A particle in an octomino

· · A ·
B C D E
F G · ·
· H · ·

A to H are unit squares. Bound the lowest eigenvalue λ of the continuum −∇² in the lettered region, with ψ = 0 on its walls. How is the kinetic energy shared between the directions?

Bounds, including the ranges in percent, are rounded outwards (lower ones down, upper ones up). Gaps and those ranges come from the printed bounds.

Enlarging the region lowers λ, so the enclosing 4×4 box gives λ ≥ π²(1/16 + 1/16) ≥ 1.233. Rounding it into a disc of the same area 8 also lowers it (Faber–Krahn), so λ ≥ 2.4048²π/8 ≥ 2.271. Along a wall-to-wall chord of length ℓ, the kinetic energy is at least π²/ℓ² per unit probability. Summed over the axis-parallel chords through a point, 1/ℓ² is 1/16 + 1/9 = 25/144 in C; 1/16 + 1/4 = 5/16 in B and D; 1/9 + 1/4 = 13/36 in G; 1/4 + 1/4 = 1/2 in F; 1/16 + 1 = 17/16 in E; 1/9 + 1 = 10/9 in H; and no less in A. So λ ≥ 25π²/144 ≥ 1.713.

The inscribed 2×2 rectangle BCFG gives λ ≤ π²/2 ≤ 4.935. A better trial state mixes the normalized ground states of three rectangles, each extended by zero: u₁ on BCFG (2×2, level 4.935), u₂ on BCDE (4×1, level 10.49) and u₃ on CGH (1×3, level 10.97). Where they overlap, (∫uᵢuⱼ, ∫∇uᵢ·∇uⱼ) is (0.360, 1.12) for u₁u₂; (0.486, 1.74) for u₁u₃; (0.207, 0.356) for u₂u₃. These are rounded to the safe side, and ψ = 10u₁ + u₂ + u₃ has ∫ψ² ≥ 119.334 and ∫|∇ψ|² ≤ 572.872, so λ ≤ 4.801.

Hersch's method gives each shared edge its own number p, and adds p∫ψ² over that edge to the energy on one side and −p∫ψ² on the other, which changes nothing in total. Each square then separates into intervals with these Robin coefficients at their ends (∞ at walls), and λ is at least the lowest square's level. The table gives each interval's two coefficients and its ground state, with rounded constants and coordinates measured within the square, and adds up the exact levels, each rounded down.

square | x ends: ground state | y ends: ground state | level ≥
A | (∞, ∞): sin(πx) | (−2.4, ∞): sinh(2.36(1−y)) | 9.86 − 5.56 = 4.30
B | (∞, −0.2): sin(1.43x) | (−0.2, ∞): sin(1.43(1−y)) | 2.05 + 2.05 = 4.10
C | (0.2, 1.2): cos(1.04x − 0.19) | (0.3, ∞): sin(1.74(1−y)) | 1.09 + 3.03 = 4.12
D | (−1.2, 2.4): sinh(1.11(1−x) + 0.50) | (∞, 2.4): sin(2.36y) | −1.23 + 5.58 = 4.35
E | (−2.4, ∞): sinh(2.36(1−x)) | (∞, ∞): sin(πy) | −5.56 + 9.86 = 4.30
F | (∞, −0.5): sin(1.17x) | (∞, 0.2): sin(1.69y) | 1.35 + 2.85 = 4.20
G | (0.5, ∞): sin(1.84(1−x)) | (2.4, −0.3): sin(0.891y + 0.36) | 3.37 + 0.79 = 4.16
H | (∞, ∞): sin(πx) | (∞, −2.4): sinh(2.36y) | 9.86 − 5.56 = 4.30

Hence λ ≥ 4.10, set by B. Subdividing tightens this. Each row below uses the optimal p on its grid for the lower bound, and Rayleigh–Ritz with piecewise biquadratic functions for the upper one. Graded parts grow as 1:3:5:… from both ends.

parts per side | numbers p | functions | lower | upper | gap/upper | time
1 | 8 | 17 | 4.16 | 4.56 | 8.8% | 5 ms
2 equal | 48 | 97 | 4.30 | 4.50 | 4.4% | 10 ms
4 equal | 224 | 449 | 4.388 | 4.477 | 2.0% | 20 ms
8 equal | 960 | 1921 | 4.431 | 4.470 | 0.87% | 80 ms
8 graded | 960 | 1921 | 4.447 | 4.467 | 0.45% | 80 ms
16 graded | 3968 | 7937 | 4.4606 | 4.4660 | 0.12% | 0.4 s

The certificate's 4.10 closes 83% of the gap between Faber–Krahn's 2.271 and the upper bound 4.4660.

Let T be the ground state's kinetic energy along the x axis. Multiplying that term by t is the same as dividing lengths along the axis by √t, and the new level is at most 4.4660 + (t − 1)T.

t | lower | upper | hence
0.25 | 2.5004 | 2.5066 | T ≤ 2.63
0.64 | 3.6193 | 3.6268 | T ≤ 2.36
0.81 | 4.0267 | 4.0349 | T ≤ 2.32
1.21 | 4.909 | 4.921 | T ≥ 2.10
1.44 | 5.382 | 5.395 | T ≥ 2.08
4 | 9.320 | 9.351 | T ≥ 1.61

With 4.4606 ≤ λ ≤ 4.4660, T is 47% to 53% of λ along x (the best trial state has 49.6%).